⁷²Ni in the p3/2–f5/2–p1/2–g9/2 shell model with a quadrupole force, spin 2

⁷²Ni is modelled as 16 neutrons outside an inert ⁵⁶Ni core, in the finite basis of the orbits 1p3/2, 0f5/2, 1p1/2 and 0g9/2 at ε = 0, 0.8, 1.1 and 3.5 MeV. They interact only through the force −0.1 MeV·(r₁r₂/b²)² P₂(cos θ₁₂) between distinct nucleons, for oscillator orbitals of length b. Bound E, the lowest of the 561 levels with spin I = 2 and either parity.

Bounds are rounded outwards (lower ones down, upper ones up). Gaps come from the printed numbers, and each set of other percentages is rounded to sum to 100%, counting any unlisted rest.

Some diagonal elements of the interaction V, in MeV:
f5/2–f5/2, J = 0, 2, 4: −0.46, −0.05, 0.23
f5/2–p1/2, J = 2, 3: −0.06, 0.28
f5/2–g9/2, J = 2…7: −0.47, −0.16, 0.13, 0.30, 0.22, −0.26
p1/2–p1/2, J = 0: 0
p1/2–g9/2, J = 4, 5: 0, 0
g9/2–g9/2, J = 0, 2, 4, 6, 8: −0.73, −0.48, −0.01, 0.36, 0.13
Between J = 0 pairs in p3/2, f5/2, p1/2, g9/2, V ≈ [−0.41, −0.10, −0.57, 0; −0.10, −0.46, −0.48, 0; −0.57, −0.48, 0, 0; 0, 0, 0, −0.73].

Average over all determinants of (p3/2)⁴ (f5/2)⁶ (p1/2)² (g9/2)⁴. Pair counts times means of the unrounded V are 6·0.1350 for p3/2–p3/2, 24·0.0200 for p3/2–f5/2, 8·0.2025 for p3/2–p1/2, 15·0.0926 for f5/2–f5/2, 12·0.1400 for f5/2–p1/2 and 6·0.0815 for g9/2–g9/2, with a mean of 0 for the other 49 pairs. With Σε = 21, this centroid, taken without regard to spin, is 27.47.

H is the sum over 120 pairs of V + (ε₁ + ε₂)/15, whose lowest eigenvalues are at least −0.981 (J = 0⁺), −0.651 (J = 2⁺), −0.280 (J = 0⁺), −0.267 (J = 0⁺), −0.247 (J = 1⁺), −0.193 (J = 3⁻), −0.185 (J = 2⁻), −0.151 (J = 2⁺), −0.103 (J = 4⁻) and −0.092 (J = 4⁺). So E ≥ 120·(−0.981) ≥ −117.72. By Yang's bound one pair state holds at most 16·8/(2·22) = 32/11 pairs, so filling the multiplets gives E ≥ (32/11)·(−0.981) + (160/11)·(−0.651) + (32/11)·(−0.280) + (32/11)·(−0.267) + (96/11)·(−0.247) + (224/11)·(−0.193) + (160/11)·(−0.185) + (160/11)·(−0.151) + (288/11)·(−0.103) + (136/11)·(−0.092) ≥ −28.73.

Minimizing ⟨H⟩ over two-body density matrices that obey necessary conditions gives a lower bound. Coupled to good angular momentum, the matrix has 65 entries, with ⟨I²⟩ = 6 (which fixes the spin only on average). D, Q and G require ⟨O†O⟩ ≥ 0 for O = aa, a†a† and a†a, and T1 and T2 require ⟨O†O + OO†⟩ ≥ 0 for a†a†a† and a†a†a, in blocks labelled by the rank and parity of O. Where a row's optimum clearly violates a block not yet imposed, one is named.
conditions | blocks, largest size | E ≥ | gap | violated eigenvalue | time
D | 13, 6 | −90.60 | 10537% | G(1⁺): −34 | 30 ms
DQ | 26, 6 | 22.94 | 308% | G(3⁺): −1.3 | 50 ms
DG | 29, 9 | 22.46 | 351% | Q(5⁻): −0.17 | 70 ms
DQG | 42, 9 | 25.53 | 75% | T2(3/2⁺): −0.42 | 0.1 s
+T1 | 63, 16 | 25.93 | 39% | T2(15/2⁺): −0.10 | 0.2 s
+T2 | 88, 50 | 26.19 | 15% | – | 1 s
From above, diagonalization in the better parity sector (2,846 states, 0.6 s) gives 26.36. So 26.19 ≤ E ≤ 26.36 MeV, with the lower bound from the +T2 row, whose own certificate isn't printed. Gaps to that upper bound are shares of 1.11 MeV, the trial state's gain below the centroid.

In the trial state, the DQG certificate's squares make up its gap of 0.83 MeV (G 65%, Q 32%, D 3%). Of its 16 G blocks, these matter most. Listed, from unrounded values, are the lowest eigenvalue at the DQ optimum, the MeV lost if the block is dropped, its squares' value in the trial state, and the main transitions in its leading square.
block | eigenvalue | loss | value | transitions
(3⁺) | −1.27 | 0.39 | 0.36 | 65% g9/2→g9/2, 12% p3/2→p3/2, 10% f5/2→p3/2
(4⁺) | −0.18 | 0.069 | 0.16 | 48% f5/2→p3/2, 45% g9/2→g9/2, 5% p3/2→f5/2
(4⁻) | 0.04 | 0.017 | <0.001 | 57% g9/2→p3/2, 34% g9/2→f5/2, 9% g9/2→p1/2
(2⁻) | 0.04 | 0.0087 | <0.001 | 100% g9/2→f5/2
(1⁺) | −1.10 | 0.0060 | 0.003 | 60% p3/2→p3/2, 18% g9/2→g9/2, 7% p1/2→p1/2

The orbits' occupations (uncertified), and the number of pairs in the fullest J = 0 state:
optimum | p3/2 | f5/2 | p1/2 | g9/2 | pairs
DQ | 3.80 | 5.75 | 1.45 | 5.00 | 5.36
DQG | 3.87 | 5.73 | 1.40 | 5.00 | 1.20
+T1 | 3.74 | 5.43 | 0.85 | 5.98 | 1.32
+T2 | 4.00 | 6.00 | 2.00 | 4.00 | 1.45
diagonalization | 4.00 | 6.00 | 2.00 | 4.00 | 1.00

The lowest level of each of these spins, with the same H, has these two lower bounds and upper bound:
I | DQG | +T2 | E ≤
0 | 25.48 | 26.12 | 26.13
2 | 25.53 | 26.19 | 26.36
4 | 25.69 | 26.36 | 26.57
6 | 25.93 | 26.63 | 26.82
8 | 26.28 | 26.99 | 27.13
10 | 26.77 | 27.45 | 27.57
Above the I = 0 level, I = 2 lies at 0.06 to 0.24, I = 4 lies at 0.23 to 0.45 and I = 6 lies at 0.50 to 0.70 MeV, and I = 8 and 10 lie above it too. A mixture of the I = 0 and 10 trial states has the same ⟨I²⟩ as I = 2 and an energy of at most 26.21, so no further positivity condition could lift that spin's bound above that energy.